The monomer–dimer gas on a three-dimensional net with coordination 3, 4, 5 and 7

The infinite net has sites A to E in each cell (r₁,r₂,r₃). The bonds are A–C(−1,0,0), A–E, A–E(0,−1,0), B–C, B–E, B–E(0,−1,0), C–C(0,0,1), C–D, D–D(0,0,1), D–E, E–E(0,0,1) and their translates, where a bare letter means cell 0. Dimers cover bonds, no two sharing a site, with activity z = 1/4. Bound the pressure p = lim (ln Z)/N per site.

Bounds are rounded outwards (lower ones down, upper ones up). Gaps and percentages come from the printed numbers.

By Heilmann–Lieb the matching polynomial's roots are real, with squares x ≤ 4(7 − 1) = 24. So p is the mean of g(x) = ½ ln(1 + (1/4)x), whose derivatives alternate in sign. By Godsil, ⟨xᵏ⟩ counts closed walks of length 2k on the tree of self-avoiding paths.

From A, the paths of 1, 2, … steps number 3, 16, 55, 192, 704, and the closed walks of 2, 4, … steps 3, 3² + 4 + 2×6 = 25, 3³ + 2×3×16 + 4² + 2×6² + 55 = 266, then 3154 and 39736.
From B, the paths of 1, 2, … steps number 3, 16, 55, 190, 704, and the closed walks of 2, 4, … steps 3, 3² + 4 + 2×6 = 25, 3³ + 2×3×16 + 4² + 2×6² + 55 = 266, then 3152 and 39674.
From C, the paths of 1, 2, … steps number 5, 15, 58, 218, 774, and the closed walks of 2, 4, … steps 5, 5² + 2×2 + 2×4 + 3 = 40, 5³ + 2×5×15 + 2×2² + 2×4² + 3² + 58 = 382, then 4042 and 45928.
From D, the paths of 1, 2, … steps number 4, 16, 58, 200, 732, and the closed walks of 2, 4, … steps 4, 4² + 4 + 2×3 + 6 = 32, 4³ + 2×4×16 + 4² + 2×3² + 6² + 58 = 320, then 3580 and 42872.
From E, the paths of 1, 2, … steps number 7, 23, 84, 298, 1016, and the closed walks of 2, 4, … steps 7, 7² + 4×2 + 3 + 2×6 = 72, 7³ + 2×7×23 + 4×2² + 3² + 2×6² + 84 = 846, then 10626 and 138902.
With four rings of 4 bonds per cell, the mean first departs from that on the tree of all non-reversing paths at k = 4: 24586/5 − 8×4/5 = 24554/5.

For k = 0, 1, …, the moments mₖ = ⟨xᵏ⟩ begin 1, 22/5, 194/5, 416, 24554/5, 307112/5, 3992348/5, 53343256/5. The means of (24 − x)xᵏ begin 98/5, 334/5, 2576/5, 25366/5, 282184/5, 675668.

A Gauss, Radau or Lobatto rule replaces the spectrum by a few weighted nodes with the same moments up to order K, fixing none, one or both ends of x's range as nodes. The others are the roots of a polynomial that is orthogonal under the weight which vanishes at those ends. The rule integrates a Hermite interpolant of g, whose remainder has one sign, so rules with a node at 0 give lower bounds and the others upper bounds.
K = 1: Lobatto gives (49/60) g(0) + (11/60) g(24), so p ≥ 0.178.
   Gauss gives g(22/5), so p ≤ 0.371.
K = 2: Radau gives (243/485) g(0) + (242/485) g(97/11), so p ≥ 0.290.
   Radau gives 0.9518 g(167/49) + (243/5045) g(24) ≈ 0.2933 + 0.0469, so p ≤ 0.341.
K = 3: Lobatto gives 0.4558 g(0) + 0.5318 g(1288/167) + 0.01244 g(24) ≈ 0 + 0.2857 + 0.0121, so p ≥ 0.297.
   Gauss, from the roots of 81x² − 1022x + 1354, gives 0.69863 g(1.5042) + 0.3014 g(11.11) ≈ 0.112 + 0.200, so p ≤ 0.312.
K = 4: Radau, from the roots of 677x² − 11389x + 36423, gives 0.34536 g(0) + 0.46169 g(4.294) + 0.19295 g(12.53) ≈ 0 + 0.1683 + 0.1369, so p ≥ 0.3052.
   Radau, from the roots of 11741x² − 135457x + 153039, gives 0.65733 g(1.2695) + 0.339237 g(10.2676) + 0.003432 g(24) ≈ 0.09059 + 0.21570 + 0.00334, so p ≤ 0.3097.
K = 5: Lobatto, from the roots of 459117x² − 7226660x + 20868007, gives 0.3251 g(0) + 0.45107 g(3.8097) + 0.222949 g(11.9306) + 0.0009003 g(24) ≈ 0 + 0.15090 + 0.15405 + 0.00088, so p ≥ 0.3058.
   Gauss, from the roots of 8985x³ − 185586x² + 917857x − 575594, gives 0.5265 g(0.7315) + 0.33964 g(6.5476) + 0.13390 g(13.376) ≈ 0.04421 + 0.16466 + 0.09834, so p ≤ 0.3073.

Gaps are relative to the last row's midpoint, p ≈ 0.307, and some odd K are skipped.
K | p ≥ | p ≤ | gap/p
6 | 0.30655 | 0.30701 | 0.15%
7 | 0.30660 | 0.30676 | 0.052%
8 | 0.306684 | 0.306736 | 0.017%
10 | 0.3066999 | 0.3067059 | 0.0020%
12 | 0.30670176 | 0.30670247 | 0.00023%
13 | 0.30670185 | 0.30670210 | 8.1×10⁻⁵%
These rules and 13 exact moments took 4 s. The Mayer series begins 11/20 − 97/160 + 13/12 − 12277/5120 ≈ −1.371, with growing terms. Over a range of z, K = 8 gives:
z | p ≥ | p ≤
1/16 | 0.110697 | 0.110698
1/8 | 0.190329 | 0.190332
1/4 | 0.306684 | 0.306736
1/2 | 0.46215 | 0.46276
1 | 0.6540 | 0.6579
5/2 | 0.951 | 0.973

The covered share of the sites is ρ = ⟨zx/(1 + zx)⟩. Its derivatives in x alternate too, and the rules without the top node are Padé approximants. These are the first few.
ρ ≤ 22z/(5 + 22z) ≤ 0.5239
ρ ≥ 242z/(55 + 485z) ≥ 0.3432
ρ ≤ (1782z + 6770z²)/(405 + 5110z + 6770z²) ≤ 0.4126
ρ ≥ (14894z + 119220z²)/(3385 + 56945z + 182115z²) ≥ 0.3852
ρ ≤ (197670z + 2339802z² + 2877970z³)/(44925 + 927930z + 4589285z² + 2877970z³) ≤ 0.3954
K = 13 gives 0.3924082 ≤ ρ ≤ 0.3924114. The Bethe approximation, which ignores rings, gives p ≈ 0.306631, and that lies 0.023% of p below the lower bound.